BH₂⁶⁺ as a scalene triangle: a two-sided bound from Temple's inequality, with the next level bounded by Sturmians

An electron moves around these fixed nuclei, with positions (x, y, z) in bohr:
  1: charge 5 at (−0.01, 0, 0)
  2: charge 1 at (0.47, −0.27, 0)
  3: charge 1 at (0.83, 0.03, 0)
E is the ground-state energy. In atomic units, without the constant repulsion between the nuclei, H = −∇²/2 + V, where V is the sum over the nuclei of −(charge)/(distance from the nucleus). Write Δ for ∇².
A variational calculation with many Gaussians gives E ≈ −15.550 (computed). It guides the search, but the proof does not rely on it. The task is to bound E from both sides, without a basis set. Proved bounds are rounded outwards at each step, and the window comes from the printed bounds.

Let E₁ be the next level among states that are even in z, as the lowest one is. On these states (H − E)(H − E₁) ≥ 0, as no level lies between. For a trial state with mean ⟨H⟩ < E₁ and variance σ² = ⟨H²⟩ − ⟨H⟩², that gives
  ⟨H⟩ − σ²/(E₁ − ⟨H⟩) ≤ E ≤ ⟨H⟩ (Temple's inequality).
E₁ may be replaced by a proved lower bound that is still above ⟨H⟩, but not by a variational estimate, which is too high. So first bound E₁ from below.

Let T = (k² − ∇²)/2. By the Birman–Schwinger principle, H has as many levels below −k²/2 as −kT⁻¹V has eigenvalues above k. For one nucleus of charge Z, that operator's eigenvalues are Z/n, and its eigenfunctions are the Sturmians of shell n, which are hydrogen-like orbitals that all have the exponent k. Keep the shells n ≤ N on each nucleus, and raise its other eigenvalues to Z/(N + 1). In the inner product ⟨f|T|g⟩, that gives
  −kT⁻¹V ≤ C + F,
where the number C is the sum of Z/(N + 1) over the nuclei, and F is the sum of Z(1/n − 1/(N + 1)) times the projection on each shell that is kept. F has finite rank, so its eigenvalues are those of a small matrix of the Sturmians' overlaps. These are polynomials times exponentials, such as (1 + kR) exp(−kR) for two 1s Sturmians a distance R apart. If C plus F's second largest eigenvalue on these states is at most k, then E₁ ≥ −k²/2. Each step tries one more shell on each group of nuclei, up to N = 3, and keeps the best if it gains enough. Here are the smallest such k, rounded up, as shells are added, where N is listed for the groups of nuclei {1}, {2} and {3}:
  N | size of the matrix | C | k | F's two largest eigenvalues | −k²/2, rounded down
  1, 1, 1 | 3 | 3.500 | 4.14 | 2.585, 0.639 | −8.6
  2, 1, 1 | 6 | 2.667 | 3.89 | 3.435, 1.222 | −7.6 (kept)
  1, 2, 1 | 6 | 3.333 | 4.11 | 2.681, 0.768 | −8.5
  1, 1, 2 | 6 | 3.333 | 4.11 | 2.630, 0.774 | −8.5
One more step, not shown, raises the bound by less than 5% of its distance from the computed E, so it is not kept. At k = 3.89, the condition was verified in interval arithmetic, which proves E₁ ≥ −7.6.

Terms that are alike share a coefficient, and are written as sums:
  Σ is over all the nuclei
  Σ_A is over nucleus 1
  Σ_C is over nucleus 3
  Σ_K is over the pair (2, 3), 0.47 apart
  Σ_L is over the pair (1, 2), 0.55 apart
  Σ_M is over the pair (1, 3), 0.84 apart
  Σ_T is over the triple (1, 2, 3)
Inside a sum, a, b and d are the electron's distances from the first, second and third nucleus. So |∇a| = 1 and Δa = 2/a, and c = ∇a·∇b is the cosine of the angle between the directions to the two nuclei. Also r² = x² + y² + z².

Now take ψ = P, with P a combination of Slater-like functions, so that Hψ = VP − ΔP/2. The variance is the mean square of Hψ/ψ − ⟨H⟩, the deviation of the local energy. The tables of regions show where that is large, but do not steer the search. Each round scans a fixed list of functions, with exponents and constants sized from the variational calculation, skipping any that are nearly combinations of those in use. Of the candidates that do not raise ⟨H⟩ too far, it keeps the one that gives the least σ². The others shown are sampled afterwards, favouring a low σ² or ⟨H⟩ but leaving out near-ties with the one kept. These rounds are only computed, and the last state is then treated rigorously.

Using the computed E, draw an exponent at random near 0.9√(−2E), and round it. Start with equal orbitals on all the nuclei, P = Σ(exp(−5.2a)).
Then ⟨H⟩ ≈ −9.25 and σ² ≈ 220. Temple's correction is about 220/1.7 ≈ 130.

Round 1. The variance comes from these regions:
  region | probability | share of σ² | mean deviation there
  within 0.2 of nucleus 1 | 9% | 4% | −10
  within 0.2 of nucleus 2 | 12% | 39% | 14
  within 0.2 of nucleus 3 | 10% | 47% | 19
  in between | 60% | 9% | −4
  over 0.5 from every nucleus | 9% | 1% | −5
Some of the candidates have these Laplacians:
  f = exp(−5.2√(0.2 + r²)), Δf = (27.04r²/(0.2 + r²) + 5.2r²/((0.2 + r²)√(0.2 + r²)) − 15.6/√(0.2 + r²)) exp(−5.2√(0.2 + r²)).
  f = Σ_M(exp(−5.2a)/(1 + b)), Δf = Σ_M((−10.4/(a(1 + b)) + 27.04/(1 + b) − 2/(b(1 + b)²) + 10.4c/(1 + b)² + 2/(1 + b)³) exp(−5.2a)).
  f = Σ_M(exp(−5.2b)/(1 + a)), Δf = Σ_M((−10.4/(b(1 + a)) + 27.04/(1 + a) − 2/(a(1 + a)²) + 10.4c/(1 + a)² + 2/(1 + a)³) exp(−5.2b)).
  f = Σ_L((a + b)² exp(−2.6a − 2.6b)), Δf = Σ_L((4(a + b)/a − 5.2(a + b)²/a + 4(a + b)/b − 5.2(a + b)²/b + 4(1 + c) − 20.8(1 + c)(a + b) + 13.52(1 + c)(a + b)²) exp(−2.6a − 2.6b)).
With the coefficients that minimize σ² for each of the 90 candidates, the results include:
  function | its coefficient | ⟨H⟩ | σ²
  exp(−5.2√(0.2 + r²)) | 21 | −13.68 | 78.5
  Σ_M(exp(−5.2a)/(1 + b)) | 110 | −15.48 | 2.65
  Σ_T((a + b + d) exp(−1.8a − 1.8b − 1.8d)) | 71 | −10.42 | 35.2
  Σ_M(exp(−5.2b)/(1 + a)) | −1.1 | −10.89 | 193
  Σ_L((a + b)² exp(−2.6a − 2.6b)) | 18 | −10.41 | 40.0
Keep Σ_M(exp(−5.2a)/(1 + b)). Rounded, P = Σ(exp(−5.2a)) + 100 Σ_M(exp(−5.2a)/(1 + b)).
Then ⟨H⟩ ≈ −15.48 and σ² ≈ 2.7. Temple's correction is about 2.7/7.9 ≈ 0.34.

Round 2. The variance comes from these regions:
  region | probability | share of σ² | mean deviation there
  within 0.2 of nucleus 1 | 35% | 60% | 0.9
  within 0.2 of nucleus 2 | 1% | 2% | −1.9
  within 0.2 of nucleus 3 | under 0.5% | 8% | 7
  in between | 57% | 27% | −0.4
  over 0.5 from every nucleus | 7% | 3% | −1.0
Some of the candidates have these Laplacians:
  f = Σ_A(a exp(−5.2a)), Δf = Σ_A((2/a − 20.8 + 27.04a) exp(−5.2a)).
  f = Σ_K((b − a) exp(−5.2b)), Δf = Σ_K((−2/a + 2/b − 10.4(b − a)/b + 10.4(c − 1) + 27.04(b − a)) exp(−5.2b)).
With the coefficients that minimize σ² for each of the 89 candidates, the results include:
  function | its coefficient | ⟨H⟩ | σ²
  Σ_A(a exp(−5.2a)) | 15 | −15.516 | 1.22
  Σ_M(exp(−5.2b)/(1 + a)) | −1.6 | −15.490 | 2.37
  exp(−5.2√(0.2 + r²)) | 26 | −15.518 | 1.12
  Σ_K((b − a) exp(−5.2b)) | 1.5 | −15.486 | 2.38
Keep exp(−5.2√(0.2 + r²)). Rounded, P = Σ(exp(−5.2a)) + 100 Σ_M(exp(−5.2a)/(1 + b)) + 26 exp(−5.2√(0.2 + r²)).
Then ⟨H⟩ ≈ −15.52 and σ² ≈ 1.1. Temple's correction is about 1.1/7.9 ≈ 0.14.

Round 3. The variance comes from these regions:
  region | probability | share of σ² | mean deviation there
  within 0.2 of nucleus 1 | 32% | 47% | −0.2
  within 0.2 of nucleus 2 | 1% | 5% | −1.9
  within 0.2 of nucleus 3 | under 0.5% | 12% | 6
  in between | 58% | 35% | 0.2
  over 0.5 from every nucleus | 9% | 1% | within ±0.005
Some of the candidates have these Laplacians:
  f = Σ_C(a exp(−10a)), Δf = Σ_C((2/a − 40 + 100a) exp(−10a)).
  f = Σ_L(ab exp(−2.6a − 2.6b)), Δf = Σ_L((2a/b + 2b/a − 5.2a(2 + c) − 5.2b(2 + c) + 2c + 13.52ab(1 + c)) exp(−2.6a − 2.6b)).
  f = Σ_M(b² exp(−5.2a)), Δf = Σ_M((6 − 10.4b²/a + 27.04b² − 20.8bc) exp(−5.2a)).
  f = Σ_M(b exp(−5.2a)), Δf = Σ_M((2/b − 10.4b/a + 27.04b − 10.4c) exp(−5.2a)).
  f = Σ_M(exp(−5.2a)/(0.3 + b)), Δf = Σ_M((−10.4/(a(0.3 + b)) + 27.04/(0.3 + b) − 2/(b(0.3 + b)²) + 10.4c/(0.3 + b)² + 2/(0.3 + b)³) exp(−5.2a)).
  f = Σ_M(ab exp(−5a − 5b)), Δf = Σ_M((2a/b + 2b/a − 10a(2 + c) − 10b(2 + c) + 2c + 50ab(1 + c)) exp(−5a − 5b)).
With the coefficients that minimize σ² for each of the 88 candidates, the results include:
  function | its coefficient | ⟨H⟩ | σ²
  Σ_C(a exp(−10a)) | 2.5 | −15.517 | 1.11
  Σ_L(ab exp(−2.6a − 2.6b)) | no gain (meaning under about 1%)
  Σ_M(b² exp(−5.2a)) | 10 | −15.529 | 0.524
  Σ_M(b exp(−5.2a)) | 15 | −15.532 | 0.423
  Σ_M(exp(−5.2a)/(0.3 + b)) | −37 | −15.537 | 0.407
  Σ_M(ab exp(−5a − 5b)) | no gain
Keep Σ_M(exp(−5.2a)/(0.3 + b)). Rounded, P = Σ(exp(−5.2a)) + 140 Σ_M(exp(−5.2a)/(1 + b)) + 17 exp(−5.2√(0.2 + r²)) − 37 Σ_M(exp(−5.2a)/(0.3 + b)).
Then ⟨H⟩ ≈ −15.537 and σ² ≈ 0.41. Temple's correction is about 0.41/7.9 ≈ 0.052.

Round 4. The variance comes from these regions:
  region | probability | share of σ² | mean deviation there
  within 0.2 of nucleus 1 | 32% | 24% | within ±0.05
  within 0.2 of nucleus 2 | 1% | 16% | −2.1
  within 0.2 of nucleus 3 | under 0.5% | 12% | 1
  in between | 58% | 46% | within ±0.05
  over 0.5 from every nucleus | 9% | 2% | 0.24
Some of the candidates have these Laplacians:
  f = Σ_A(a³ exp(−5.2a)), Δf = Σ_A((12a − 41.6a² + 27.04a³) exp(−5.2a)).
  f = Σ_K(a exp(−5.2b)), Δf = Σ_K((2/a − 10.4a/b + 27.04a − 10.4c) exp(−5.2b)).
  f = y exp(−10√(0.2 + r²)), Δf = (100r²y/(0.2 + r²) + 10r²y/((0.2 + r²)√(0.2 + r²)) − 50y/√(0.2 + r²)) exp(−10√(0.2 + r²)).
With the coefficients that minimize σ² for each of the 87 candidates, the results include:
  function | its coefficient | ⟨H⟩ | σ²
  Σ_T(exp(−1.8a − 1.8b − 1.8d)) | 15 | −15.543 | 0.234
  Σ_A(a³ exp(−5.2a)) | no gain
  Σ_K(a exp(−5.2b)) | −0.91 | −15.540 | 0.354
  y exp(−10√(0.2 + r²)) | −190 | −15.542 | 0.346
  Σ_M(ab exp(−5a − 5b)) | 150 | −15.540 | 0.336
Keep Σ_T(exp(−1.8a − 1.8b − 1.8d)). Rounded, P = Σ(exp(−5.2a)) + 290 Σ_M(exp(−5.2a)/(1 + b)) + 22 exp(−5.2√(0.2 + r²)) − 84 Σ_M(exp(−5.2a)/(0.3 + b)) + 15 Σ_T(exp(−1.8a − 1.8b − 1.8d)).
Then ⟨H⟩ ≈ −15.543 and σ² ≈ 0.24. Temple's correction is about 0.24/7.9 ≈ 0.030.

Round 5. The variance comes from these regions:
  region | probability | share of σ² | mean deviation there
  within 0.2 of nucleus 1 | 32% | 30% | −0.03
  within 0.2 of nucleus 2 | 1% | 8% | −0.4
  within 0.2 of nucleus 3 | under 0.5% | 15% | 1
  in between | 58% | 44% | within ±0.005
  over 0.5 from every nucleus | 9% | 3% | 0.16
Some of the candidates have these Laplacians:
  f = y exp(−5.2√(0.2 + r²))/(0.2 + r²), Δf = (−26y/((0.2 + r²)√(0.2 + r²)) − 10y/(0.2 + r²)² + 27.04r²y/(0.2 + r²)² + 26r²y/((0.2 + r²)²√(0.2 + r²)) + 8r²y/(0.2 + r²)³) exp(−5.2√(0.2 + r²)).
  f = Σ_L((b² − a²) exp(−15b)), Δf = Σ_L((30a²/b − 90b − 225a² + 60ac + 225b²) exp(−15b)).
  f = r² exp(−5.2√(0.2 + r²)), Δf = (6 + 27.04r⁴/(0.2 + r²) + 5.2r⁴/((0.2 + r²)√(0.2 + r²)) − 36.4r²/√(0.2 + r²)) exp(−5.2√(0.2 + r²)).
  f = x exp(−5.2√(0.05 + r²))/(0.05 + r²), Δf = (−26x/((0.05 + r²)√(0.05 + r²)) − 10x/(0.05 + r²)² + 27.04r²x/(0.05 + r²)² + 26r²x/((0.05 + r²)²√(0.05 + r²)) + 8r²x/(0.05 + r²)³) exp(−5.2√(0.05 + r²)).
With the coefficients that minimize σ² for each of the 86 candidates, the results include:
  function | its coefficient | ⟨H⟩ | σ²
  y exp(−5.2√(0.2 + r²))/(0.2 + r²) | −7.0 | −15.5456 | 0.187
  Σ_L((b² − a²) exp(−15b)) | no gain
  Σ_M(b exp(−5.2a)) | 14 | −15.5430 | 0.169
  r² exp(−5.2√(0.2 + r²)) | −10 | −15.5432 | 0.227
  x exp(−5.2√(0.05 + r²))/(0.05 + r²) | −1.6 | −15.5438 | 0.153
  Σ_T(abd exp(−1.8a − 1.8b − 1.8d)) | −13 | −15.5439 | 0.224
Keep x exp(−5.2√(0.05 + r²))/(0.05 + r²). Rounded, P = Σ(exp(−5.2a)) + 270 Σ_M(exp(−5.2a)/(1 + b)) + 26 exp(−5.2√(0.2 + r²)) − 68 Σ_M(exp(−5.2a)/(0.3 + b)) + 13 Σ_T(exp(−1.8a − 1.8b − 1.8d)) − 1.6x exp(−5.2√(0.05 + r²))/(0.05 + r²).
Then ⟨H⟩ ≈ −15.544 and σ² ≈ 0.15. Temple's correction is about 0.15/7.9 ≈ 0.019.

Round 6. The variance comes from these regions:
  region | probability | share of σ² | mean deviation there
  within 0.2 of nucleus 1 | 32% | 17% | −0.05
  within 0.2 of nucleus 2 | 1% | 13% | −0.8
  within 0.2 of nucleus 3 | under 0.5% | 12% | 1.6
  in between | 58% | 54% | 0.02
  over 0.5 from every nucleus | 9% | 4% | 0.12
Some of the candidates have these Laplacians:
  f = x exp(−10√(0.2 + r²)), Δf = (100r²x/(0.2 + r²) + 10r²x/((0.2 + r²)√(0.2 + r²)) − 50x/√(0.2 + r²)) exp(−10√(0.2 + r²)).
  f = Σ_L(exp(−7.5a − 7.5b)), Δf = Σ_L((−15/a − 15/b + 112.5(1 + c)) exp(−7.5a − 7.5b)).
  f = Σ_K(a² exp(−5.2b)), Δf = Σ_K((6 − 10.4a²/b + 27.04a² − 20.8ac) exp(−5.2b)).
With the coefficients that minimize σ² for each of the 84 candidates, the results include:
  function | its coefficient | ⟨H⟩ | σ²
  Σ_M(b exp(−5.2a)) | 5.0 | −15.5438 | 0.146
  x exp(−10√(0.2 + r²)) | no gain
  y exp(−10√(0.2 + r²)) | −330 | −15.5471 | 0.105
  Σ_L(exp(−7.5a − 7.5b)) | 32 | −15.5453 | 0.123
  y exp(−5.2√(0.2 + r²))/(0.2 + r²) | −8.1 | −15.5475 | 0.100
  Σ_K(a² exp(−5.2b)) | −1.2 | −15.5446 | 0.146
Keep y exp(−5.2√(0.2 + r²))/(0.2 + r²). Rounded, P = Σ(exp(−5.2a)) + 260 Σ_M(exp(−5.2a)/(1 + b)) + 26 exp(−5.2√(0.2 + r²)) − 63 Σ_M(exp(−5.2a)/(0.3 + b)) + 12 Σ_T(exp(−1.8a − 1.8b − 1.8d)) − 1.6x exp(−5.2√(0.05 + r²))/(0.05 + r²) − 8y exp(−5.2√(0.2 + r²))/(0.2 + r²).
Then ⟨H⟩ ≈ −15.547 and σ² ≈ 0.10. Temple's correction is about 0.10/7.9 ≈ 0.013.
One more round still finds a gain, but only six rounds were planned, so stop here.

For the last state kept, integration with interval arithmetic on boxes, with separate bounds at the nuclei and far away, gives −15.5485 ≤ ⟨H⟩ ≤ −15.5463 and σ² ≤ 0.101. Temple's correction is at most 0.101/7.94 ≤ 0.0128, which proves −15.5613 ≤ E ≤ −15.5463, a window of 0.015.